Testing a local energy checked on a grid for a quadratic-plus-quartic potential in three dimensions

(a) A particle in three dimensions has H = −∇² + V with V = 9r⁴ − 9r² (ħ²/2m = 1). E₀ is its lowest energy. The ground state has no node, so work among radial states. Here ∇²ψ = ψ″ + 2ψ′/r, with weight r². Let C be the least value of Hξ/ξ at r = 1, 2 and 3, where ξ > 0 has −ξ′/ξ = 3r² − 2. Prove or refute the claim E₀ ≥ C.
(b) A particle in three dimensions has H = −∇² + V with V = 9r⁴ − 9r² (ħ²/2m = 1). E₀ is its lowest energy with angular momentum ℓ = 1. Writing ψ = rYf(r), with Y a spherical harmonic, makes f a radial function in 5 dimensions, with ∇²f = f″ + 4f′/r and weight r⁴. Let C be the least value of Hξ/ξ at r = 1, 2 and 3, where ξ > 0 stands for f and has −ξ′/ξ = 3r² − 1. Prove or refute the claim E₀ ≥ C.
(c) A particle in three dimensions has H = −∇² + V with V = 9r⁴ − 9r² (ħ²/2m = 1). E₀ is its lowest energy with angular momentum ℓ = 2. Writing ψ = r²Yf(r), with Y a spherical harmonic, makes f a radial function in 7 dimensions, with ∇²f = f″ + 6f′/r and weight r⁶. Let C be the least value of Hξ/ξ at r = 1, 2 and 3, where ξ > 0 stands for f and has −ξ′/ξ = 3r² − 1/2. Prove or refute the claim E₀ ≥ C.

Bounds are rounded outwards (lower ones down, upper ones up). Gaps and percentages come from the rounded numbers as printed.

(a) The local energy is 9r⁴ − 9r² + (12r − 4/r) − (9r⁴ − 12r² + 4) = 3r² + 12r − 4 − 4/r, with the values
  r = 1: 3 + 12 − 4 − 4 = 7
  r = 2: 12 + 24 − 4 − 2 = 30
  r = 3: 27 + 36 − 4 − 4/3 = 173/3
so C = 7. But at r = 1/2 it is 3/4 + 6 − 4 − 8 = −21/4, which is lower, so Barta's inequality with ξ does not give C.

The state ψ = e^(−ar²/2) has ⟨rⁿ⁺²⟩/⟨rⁿ⟩ = (n + 3)/(2a), and kinetic energy 3a/2. So ⟨H⟩ = 3a/2 + 135/(4a²) − 27/(2a), which has a minimum near a = 2.73, and a = 3 gives E₀ ≤ 9/2 + 15/4 − 9/2 = 15/4 = 3.75. That is less than C, so the claim is false.

A valid lower bound. For real W(r), integrating ‖ψ′ + Wψ‖² by parts gives H = A†A + U, with A = d/dr + W and U = V + div W − W², where div W = W′ + 2W/r (it is enough to treat ψ that vanish near r = 0). As A†A ≥ 0, E₀ ≥ inf U, and a number lies under U if the difference can be written with no negative term. With W = kr² + br + a, U = (9 − k²)r⁴ − 2bkr³ − (2ak + b² + 9)r² + (4k − 2ab)r + 3b − a² + 2a/r, and inf U is largest near a = 0.388, b = −0.594 and k = 2.94. For W = 3r² − 2r/3 + 5/12,
  div W = 12r − 2 + 5/(6r) and W² = 9r⁴ − 4r³ + 53r²/18 − 5r/9 + 25/144
  U = 4r³ − 215r²/18 + 113r/9 − 313/144 + 5/(6r)
  r(U − 13/4) = 4r⁴ − 215r³/18 + 113r²/9 − 781r/144 + 5/6 = 4(r² − 215r/144 + 9/20)² + (175/6912)(r − 24/25)² + 1387r²/103680 ≥ 0
so E₀ ≥ 13/4 = 3.25.

So 3.25 ≤ E₀ ≤ 3.75, a gap of 8.9% of the zero-point energy (5.61). Numerically (uncertified) E₀ ≈ 3.359. On the same scale the lower bound misses it by 1.9%, and the upper by 7.0%. C = 7 lies above the numerical E₀ by 65% of that scale.

(b) The local energy is 9r⁴ − 9r² + (18r − 4/r) − (9r⁴ − 6r² + 1) = −3r² + 18r − 1 − 4/r, with the values
  r = 1: −3 + 18 − 1 − 4 = 10
  r = 2: −12 + 36 − 1 − 2 = 21
  r = 3: −27 + 54 − 1 − 4/3 = 74/3
so C = 10. But at r = 7 it is −147 + 126 − 1 − 4/7 = −158/7, which is lower, so Barta's inequality with ξ does not give C.

The state f = e^(−ar²/2) has ⟨rⁿ⁺²⟩/⟨rⁿ⟩ = (n + 5)/(2a), and kinetic energy 5a/2. So ⟨H⟩ = 5a/2 + 315/(4a²) − 45/(2a), which has a minimum near a = 3.24, and a = 3 gives E₀ ≤ 15/2 + 35/4 − 15/2 = 35/4 = 8.75. That is less than C, so the claim is false.

A valid lower bound. For real W(r), integrating ‖f′ + Wf‖² by parts gives H = A†A + U, with A = d/dr + W and U = V + div W − W², where div W = W′ + 4W/r (it is enough to treat f that vanish near r = 0). With W = ar, U = 9r⁴ − (a² + 9)r² + 5a, and inf U is largest near a = 2.73. For W = 3r,
  div W = 15 and W² = 9r²
  U = 9r⁴ − 18r² + 15
  U − 6 = 9r⁴ − 18r² + 9 = 9(r² − 1)² ≥ 0
so E₀ ≥ 6.

So 6.00 ≤ E₀ ≤ 8.75, a gap of 26% of the height above the bottom of the well (10.6). Numerically (uncertified) E₀ ≈ 8.321. On the same scale the lower bound misses it by 22%, and the upper by 4.0%. C = 10 lies above the numerical E₀ by 16% of that scale.

(c) The local energy is 9r⁴ − 9r² + (24r − 3/r) − (9r⁴ − 3r² + 1/4) = −6r² + 24r − 1/4 − 3/r, with the values
  r = 1: −6 + 24 − 1/4 − 3 = 59/4
  r = 2: −24 + 48 − 1/4 − 3/2 = 89/4
  r = 3: −54 + 72 − 1/4 − 1 = 67/4
so C = 59/4 = 14.75. But at r = 1/2 it is −3/2 + 12 − 1/4 − 6 = 17/4, which is lower, so Barta's inequality with ξ does not give C.

Take f = (1 + 10r²/3)φ with φ = e^(−5r²/2), so that f′/φ = 5r/3 − 50r³/3. Averaging over the normalized φ², ⟨rⁿ⁺²⟩/⟨rⁿ⟩ = (n + 7)/10, so ⟨r²⟩ = 7/10, ⟨r⁴⟩ = 63/100, ⟨r⁶⟩ = 693/1000 and ⟨r⁸⟩ = 9009/10000. Then
  norm = ⟨100r⁴/9 + 20r²/3 + 1⟩ = 7 + 14/3 + 1 = 38/3
  kinetic = ⟨2500r⁶/9 − 500r⁴/9 + 25r²/9⟩ = 385/2 − 35 + 35/18 = 1435/9
  potential = ⟨100r⁸ − 40r⁶ − 51r⁴ − 9r²⟩ = 9009/100 − 693/25 − 3213/100 − 63/10 = 1197/50
and E₀ ≤ (1435/9 + 1197/50)/(38/3) = 82523/5700 < 14.48. That is less than C, so the claim is false.

A valid lower bound. For real W(r), integrating ‖f′ + Wf‖² by parts gives H = A†A + U, with A = d/dr + W and U = V + div W − W², where div W = W′ + 6W/r (it is enough to treat f that vanish near r = 0). With W = ar, U = 9r⁴ − (a² + 9)r² + 7a, and inf U is largest near a = 3.24. For W = 3r,
  div W = 21 and W² = 9r²
  U = 9r⁴ − 18r² + 21
  U − 12 = 9r⁴ − 18r² + 9 = 9(r² − 1)² ≥ 0
so E₀ ≥ 12.

So 12.00 ≤ E₀ ≤ 14.48, a gap of 15% of the height above the bottom of the well (16.7). Numerically (uncertified) E₀ ≈ 14.437. On the same scale the lower bound misses it by 15%, and the upper by 0.26%. C = 14.75 lies above the numerical E₀ by 1.9% of that scale.